Smearing bounds for a quantum plasma of two species

Point charges Z fill space on a rigid background of charge density −3/(4πr_s³), with Coulomb forces, in Hartree units. We bound the ground-state energy per particle, ε, at r_s = 0.04, 0.3, 2 and 6.

Species | Fixed share | Z | Mass | Statistics
A | 0.3 | 1 | 1 | Bose
B | 0.7 | 3 | 8 | Bose

Bounds are rounded outwards (lower ones down, upper ones up), and each species' trial energy is rounded up. Gaps come from the printed numbers.

Following Lieb and Narnhofer, smear each charge over a radius R, with a share Q(y) of it within yR. By Newton's theorem that lowers the repulsion, and with the self-energies Z²α/R added the electrostatic energy is positive. Here α = (1 + ∫₀¹Q²/y² dy)/2. The background costs ZβR²/(2r_s³) more, with β = ∫₀¹y² dQ. The best R = r_s∛(Zα/β) bounds the potential energy by −cZ^(5/3)/r_s, where c = (3/2)∛(α²β).

(a) The density ∝ y²(1 − y³) has Q = (8/3)y⁵ − (5/3)y⁸, so Q²/y² = (64/9)y⁸ − (80/9)y¹¹ + (25/9)y¹⁴. Then 2α = 1 + 64/81 − 20/27 + 5/27 = 100/81, and β = 40/21 − 4/3 = 4/7. So ∛(α/β) = 1.026 and c ≤ 0.9025.

(b) The density ∝ (1 + 4y)(1 − y³) has Q = (14/25)y³ + (42/25)y⁴ − (7/25)y⁶ − (24/25)y⁷, so Q²/y² = (196/625)y⁴ + (1176/625)y⁵ + (1764/625)y⁶ − (196/625)y⁷ − (252/125)y⁸ − (2016/625)y⁹ + (49/625)y¹⁰ + (336/625)y¹¹ + (576/625)y¹². Then 2α = 1 + 196/3125 + 196/625 + 252/625 − 49/1250 − 28/125 − 1008/3125 + 49/6875 + 28/625 + 576/8125 = 1176693/893750, and β = 42/125 + 28/25 − 21/100 − 56/75 = 749/1500. So ∛(α/β) = 1.097 and c ≤ 0.9006.

(c) The density ∝ y(1 + y)(1 − y²) has Q = (105/59)y⁴ + (84/59)y⁵ − (70/59)y⁶ − (60/59)y⁷, so Q²/y² = (11025/3481)y⁶ + (17640/3481)y⁷ − (7644/3481)y⁸ − (24360/3481)y⁹ − (5180/3481)y¹⁰ + (8400/3481)y¹¹ + (3600/3481)y¹². Then 2α = 1 + 1575/3481 + 2205/3481 − 2548/10443 − 2436/3481 − 5180/38291 + 700/3481 + 3600/45253 = 1922641/1493349, and β = 70/59 + 60/59 − 105/118 − 140/177 = 185/354. So ∛(α/β) = 1.072 and c ≤ 0.9008.

The uniform ball has α = β = 3/5 and c = 9/10, the best of these. Here ⟨Z^(5/3)⟩ = 0.3 + 0.7 × 6.2403 = 4.6682, which one radius for all would raise to ∛(⟨Z²⟩²⟨Z⟩) = ∛(6.6² × 2.4) = 4.7109. The kinetic energy is dropped. From above, bosons take a Bogoliubov state or a bcc crystal of Gaussians. The species are either mixed but independent, or apart in neutral domains, and the table has each one's energy per particle.

r_s | 0.04 | 0.3 | 2 | 6
ε ≥, uniform balls of one radius | −106.0 | −14.14 | −2.120 | −0.7067
ε ≥, (a) | −105.4 | −14.05 | −2.107 | −0.7022
ε ≥, (b) | −105.2 | −14.02 | −2.103 | −0.7007
ε ≥, (c) | −105.2 | −14.02 | −2.103 | −0.7009
ε ≥, uniform balls with R ∝ ∛Z | −105.1 | −14.01 | −2.101 | −0.7003
A mixed | −2.4 (Bogoliubov) | −0.45 (Bogoliubov) | −0.082 (Bogoliubov) | −0.0387 (crystal)
B mixed | −49.5 (Bogoliubov) | −12.59 (crystal) | −2.369 (crystal) | −0.8326 (crystal)
ε ≤, mixed | −35.3 | −8.94 | −1.682 | −0.5944
A apart | −4.2 (Bogoliubov) | −0.82 (Bogoliubov) | −0.157 (Bogoliubov) | −0.0561 (Bogoliubov)
B apart | −51.6 (Bogoliubov) | −13.04 (crystal) | −2.470 (crystal) | −0.8690 (crystal)
ε ≤, apart | −37.3 | −9.37 | −1.776 | −0.6251
best gap/(0.9⟨Z^(5/3)⟩/r_s) | 65% | 33% | 15% | 11%